Two electrons on a 3-sphere, between two solvable couplings

Two electrons on the surface of a 3-sphere in ℝ⁴ have H = −½(∇₁² + ∇₂²) + V, with V = 7/r along the chord r, for unit radius. For a radius of 7 bohr the energy is E/49 hartree. E is the lowest level of symmetry ¹P°, whose states are functions of r times z₁ + z₂.

Bounds are rounded outwards (lower ones down, upper ones up), and λ's fraction of the way between the solvable couplings is rounded down. Relative errors come from the printed numbers.

Write the state as f(r) times the free state with orbital momenta 0 and 1. On f, H = 3/2 + K + V, and means ⟨…⟩ have the weight r²(4 − r²)^(3/2) on [0, 2]. Here Krᵏ = ¼k(k + 6) rᵏ − k(k + 1) rᵏ⁻². With V = λ/r and ε = E − 3/2, f = Σcₖrᵏ needs k(k + 1)cₖ = λcₖ₋₁ + [¼(k − 2)(k + 4) − ε]cₖ₋₂, with c₀ = 1.

To end at degree 2 the series needs ε = 4, and then c₁ = (1/2)λ, c₂ = −2/3 + (1/12)λ² and c₃ = −(43/288)λ + (1/144)λ³. The largest zero of c₃, λ² = 43/2, λ ≈ 4.63681, gives the nodeless ground state f ≈ 1 + 2.318r + 1.125r².

To end at degree 3 the series needs ε = 27/4, and then c₁ = (1/2)λ, c₂ = −9/8 + (1/12)λ², c₃ = −(29/96)λ + (1/144)λ³ and c₄ = 99/640 − (17/640)λ² + (1/2880)λ⁴. The largest zero of c₄, λ² = 153/4 + √(16281/16), λ ≈ 8.37552, gives likewise f ≈ 1 + 4.188r + 4.721r² + 1.550r³.

ε(λ) is concave, being a minimum of linear functions, and λ = 7 lies at least 0.63208 of the way from 4.63681 to 8.37552, so ε ≥ 4 + 0.63208 × 11/4 ≥ 5.738. The two exact states, used as trial states, give the tangents 4 + 2.36319 × 0.77019 ≤ 5.821 and 27/4 − 1.37552 × 0.70849 ≤ 5.776, whose slopes are their means of 1/r.

At λ = 7 itself, take ε = 5.59, the best from a scan, and stop at degree 3, working with exact coefficients and rounding only for display:
f ≈ 1 + 3.5r + 3.1517r² + 0.71847r³
(K + V − 5.59)f ≈ 0.01816r² + 0.8334r³.
Both are positive, so Barta gives ε ≥ 5.59.
With 7.44 and degree 2:
f ≈ 1 + 3.5r + 2.8433r²
(K + V − 7.44)f ≈ −0.01167r − 9.781r².
Their signs differ everywhere, so the mean energy is lower and ε ≤ 7.44.

⟨Krᵏ⟩ = 0 and ⟨r⟩ = μ = (128/35)/π ≈ 1.164105 give ⟨r²⟩ = 3/2, ⟨r³⟩ = (16/9)μ, ⟨r⁴⟩ = 3, ⟨r⁵⟩ = (128/33)μ and ⟨r⁶⟩ = 7. So Barta's unrounded f has ⟨f²⟩ ≈ 154.56, mean 5.59 + 0.1741536 and variance 0.002020. The series ends at degree 4 with one change of sign at λ ≈ 5.888, where the second level is therefore at least 10, and it rises with λ, so Temple subtracts 0.002020/(10 − 5.7641536).

Against the estimate ε ≈ 5.76376967 from 14 powers:
method | ε | relative error
chord | ≥ 5.738 | 0.45%
series of degree 3 | ≥ 5.59 | 3.0%
Temple | ≥ 5.763676 | 0.0016%
better tangent | ≤ 5.776 | 0.21%
series of degree 2 | ≤ 7.44 | 29%
mean of Barta's f | ≤ 5.76416 | 0.0068%
Hence 7.263676 ≤ E ≤ 7.26416.